The mixture A₁₀B in a one-dimensional trap, with contact forces

Ten bosons A of mass 6 and one particle B of mass 1 move in ℝ, each with p²/2m + ½mx² (ħ = ω = 1). A pair at distance r has V = 0 for AA and V = 0.25δ(r) for AB. E is the ground-state energy.

Bounds, including those on the pairs' levels, are rounded outwards (lower ones down, upper ones up). The gap and its percentage come from the printed numbers.

The total mass is 60 + 1 = 61. Post's identity makes H − 1/2 a sum of pair terms ½wp² + ½kr² + V, with k = mm′/61 and w = (m + m′)²/(61mm′). For gδ(r) the lowest level is η√(wk), where 2Γ(¾ − η/2)/Γ(¼ − η/2) = −γ and γ = g/(w³k)^¼.
pair | number | k | w | √(wk) | γ | η | level ≥
AA | 45 | 36/61 | 4/61 | 0.1967 | 0 | 0.5000 | 0.0983
AB | 10 | 6/61 | 49/366 | 0.1148 | 2.017 | 1.0862 | 0.1246
So E ≥ 0.5 + 45 × 0.0983 + 10 × 0.1246 = 6.1695.

The internal kinetic energy of A₁₀ can be reshared, since any normalized mix of pᵢ − P/N, pⱼ − P′/N′ and two species' relative momentum is conjugate to r, with P and P′ their total momenta. A share s from N bosons of total mass M gives like pairs w = 4s/M, and n unlike pairs √w = Σ√(s(N − 1)²/Mn) + √((M + M′)²/61MM′n). A gives 0.972 (was 60/61) to AA and 0.028 (was 1/61) to AB (8 ms to optimize).
pair | w, rounded down | √(wk) | γ | η | level ≥
AA | 0.972 × 1/15 ≥ 0.064800 | 0.19556 | 0 | 0.50000 | 0.0977
AB | [√(0.028 × 27/200) + √(61/600)]² ≥ 0.14465 | 0.1193 | 1.9032 | 1.0703 | 0.1276
Now E ≥ 0.5 + 45 × 0.0977 + 10 × 0.1276 = 6.1725.

From above take exp(−½Σar²), with a = 0.59 for AA and 0.045 for AB. A pair has ⟨r²⟩ = (1/2)R and ⟨δ⟩ = 1/√(πR), where R is its resistance in a network of conductances a. Modes within A have stiffness 10 × 0.59 + 1 × 0.045 = 5.945. Energies are rounded up.
pair | R | (1/4)a(1/m + 1/m′) | (1/4)kR | ⟨V⟩ | all such pairs
AA | 2/5.945 ≈ 0.3364 | 0.04917 | 0.04964 | 0 | 4.44645
AB | (9/10)/5.945 + 1/0.4500 ≈ 2.3736 | 0.01313 | 0.05837 | 0.09156 | 1.63060
With the centre of mass, E ≤ 6.5771.

So 6.1725 ≤ E ≤ 6.5771. The gap 0.4046 is 44% of the trial state's Σ|⟨V⟩| = 0.916, and resharing gained little. Gaussians of the unrounded widths overshoot the reshared levels by totals of 0.0043 for AA and 0.3756 for AB, leaving 0.0247 for the trial state's extra kinetic energy and rounding.

Changing only AB gives:
V for AB | A's share to AB | Post | reshared | upper
−0.25δ(r) | 0.22 | 2.653 | 3.317 | 3.805
0.125δ(r) | 0.016 | 5.950 | 5.949 | 6.086
0.5δ(r) | 0.05 | 6.363 | 6.388 | 7.408